Free energy of the ternary alloy on the diamond lattice

The infinite diamond lattice has sites A and B in each cell (x,y,z). The bonds are A–B, A–B(−1,0,0), A–B(0,−1,0), A–B(0,0,−1) and their translates, where a bare letter means cell 0. Each site holds an atom a, b or c, at equal chemical potentials. aᵢ is 1 if site i holds a, [ab]ᵢⱼ is 1 if the two sites hold one a and one b, both are otherwise 0, and so on. The Boltzmann weight has a factor (1/5)^([ab]ᵢⱼ) · (3/4)^([ac]ᵢⱼ) · 2^([bc]ᵢⱼ) for each bond. Z sums these weights on a box of N sites with free boundaries. Bound p = lim (ln Z)/N, which is −βf per site.

Bounds are rounded outwards (lower ones down, upper ones up), and the gaps between them come from the printed numbers.

Give the states a, b, c independent probabilities (0, 1/11, 10/11) on A; (1/64, 57/64, 3/32) on B. By Gibbs–Bogoliubov, p is at least any state's entropy plus its mean log weight, here 0.3473 + 0.0028 ln(1/5) + (5/176) ln(3/4) + (18/11) ln 2, so p ≥ 1.4688.

Order the sites by z, then y, then x, then letter, and write the weight as a product of one factor W per site, which depends on that site and on a few earlier ones, its shield. Summing over the last site turns its W into a number R(shield), and so on backwards, so each site multiplies Z by between min R and max R. Moving a positive factor from some sites in one W to their translates in another leaves p unchanged, and can make R more even. Each site is numbered 0, and its shield 1, 2, … is the first k of its list, but always includes those before the semicolon, with which it interacts.
A: B(−1,0,0), B(0,−1,0), B(0,0,−1); B(1,−1,0), B(0,1,−1), B(1,0,−1), B(1,1,−1)
B: A; B(1,−1,0), B(0,1,−1), B(1,0,−1), B(−1,0,0), B(1,1,−1), B(2,−1,0)

With nothing moved, only the sites that interact with site 0 matter.
A: W = (1/5)^([ab]₀₁ + [ab]₀₂ + [ab]₀₃) · (3/4)^([ac]₀₁ + [ac]₀₂ + [ac]₀₃) · 2^([bc]₀₁ + [bc]₀₂ + [bc]₀₃). The 27 sums run from R(aab) = 0.200 + 0.040 + 1.125 = 1.365 to R(ccc) = 0.422 + 8.000 + 1 = 9.422.
B: W = (1/5)^([ab]₀₁) · (3/4)^([ac]₀₁) · 2^([bc]₀₁), so R(a) = 1 + 1/5 + 3/4 = 39/20, R(b) = 1/5 + 1 + 2 = 16/5, R(c) = 3/4 + 2 + 1 = 15/4.
Hence, rounding outwards, 1.365 × 39/20 ≤ e^(2p) ≤ 9.422 × 15/4, and 0.489 ≤ p ≤ 1.783.

At k = 1, move factors from 1 of A to 0 of B; 2 of A to 0 of B; 3 of A to 0 of B and 1 of B to 0 of A.
A: W = (1/5)^([ab]₀₁ + [ab]₀₂ + [ab]₀₃) · (3/4)^([ac]₀₁ + [ac]₀₂ + [ac]₀₃) · 2^([bc]₀₁ + [bc]₀₂ + [bc]₀₃) · (7/3)^(a₁ + a₂ + a₃) · (1/3)^a₀. The 27 sums run from R(acc) = 0.4375 + 1.8667 + 1.7500 ≈ 4.054 to R(aaa) = 4.235 + 0.102 + 5.359 = 9.696.
B: W = (1/5)^([ab]₀₁) · (3/4)^([ac]₀₁) · 2^([bc]₀₁) · (3/7)^(3a₀) · 3^a₁, so R(a) = 0.236 + 0.600 + 2.250 = 3.086, R(b) = 0.016 + 1 + 2.000 = 3.016, R(c) = 0.059 + 2.000 + 1 = 3.059.
Hence, rounding outwards, 4.054 × 3.015 ≤ e^(2p) ≤ 9.696 × 3.087, and 1.251 ≤ p ≤ 1.700.

Next, arbitrary moved factors are optimized for each side separately, the lower one by a local search. The upper bound is then the Markov entropy decomposition, which replaces the entropy per site by that of a site given its shield. Gaps are relative to Δ = p − 0.5635, the gain over uniformly random states, which is 0.956 at the midpoint of the best bounds.
k | shield states | p ≥ | p ≤ | gap/Δ | time
1 | 30 | 1.486 | 1.659 | 18% | 0.2 s
2 | 36 | 1.488 | 1.597 | 11% | 0.2 s
3 | 54 | 1.492 | 1.597 | 11% | 0.2 s
4 | 162 | 1.498 | 1.551 | 5.5% | 0.3 s
5 | 486 | 1.498 | 1.549 | 5.3% | 0.6 s
6 | 1,458 | 1.498 | 1.540 | 4.4% | 2 s
7 | 4,374 | 1.498 | 1.540 | 4.4% | 9 s

Adding B(1,−1,0) for A and B(1,0,−1) for B at k = 4 divides the gap by 2.0, while adding B(1,1,−1) for A and B(2,−1,0) for B at k = 7 doesn't change it to the digits shown. The Bethe approximation, 1.5095, is not excluded by the bounds. At k = 5, the upper bound is 1.783 with nothing moved, 1.659 with one-site factors and 1.549 with pairs, as with all factors.

The local distribution that attains the k = 7 upper bound has, uncertified, ⟨[ab]ᵢⱼ⟩ = 0.002, ⟨[ac]ᵢⱼ⟩ = 0.012 and ⟨[bc]ᵢⱼ⟩ = 0.741, against 0.001, 0.014 and 0.818 in the product state. With the weight 2^([bc]ᵢⱼ) changed to w^([bc]ᵢⱼ), the bounds on p are these.
w | product state ≥ | k = 5 ≥ | k = 5 ≤
5/4 | 0.923 | 0.9460 | 0.9498
3/2 | 1.103 | 1.145 | 1.159
5/3 | 1.209 | 1.266 | 1.293
2 | 1.468 | 1.498 | 1.549
5/2 | 1.864 | 1.871 | 1.909
3 | 2.212 | 2.214 | 2.235
5 | 3.220 | 3.2208 | 3.2235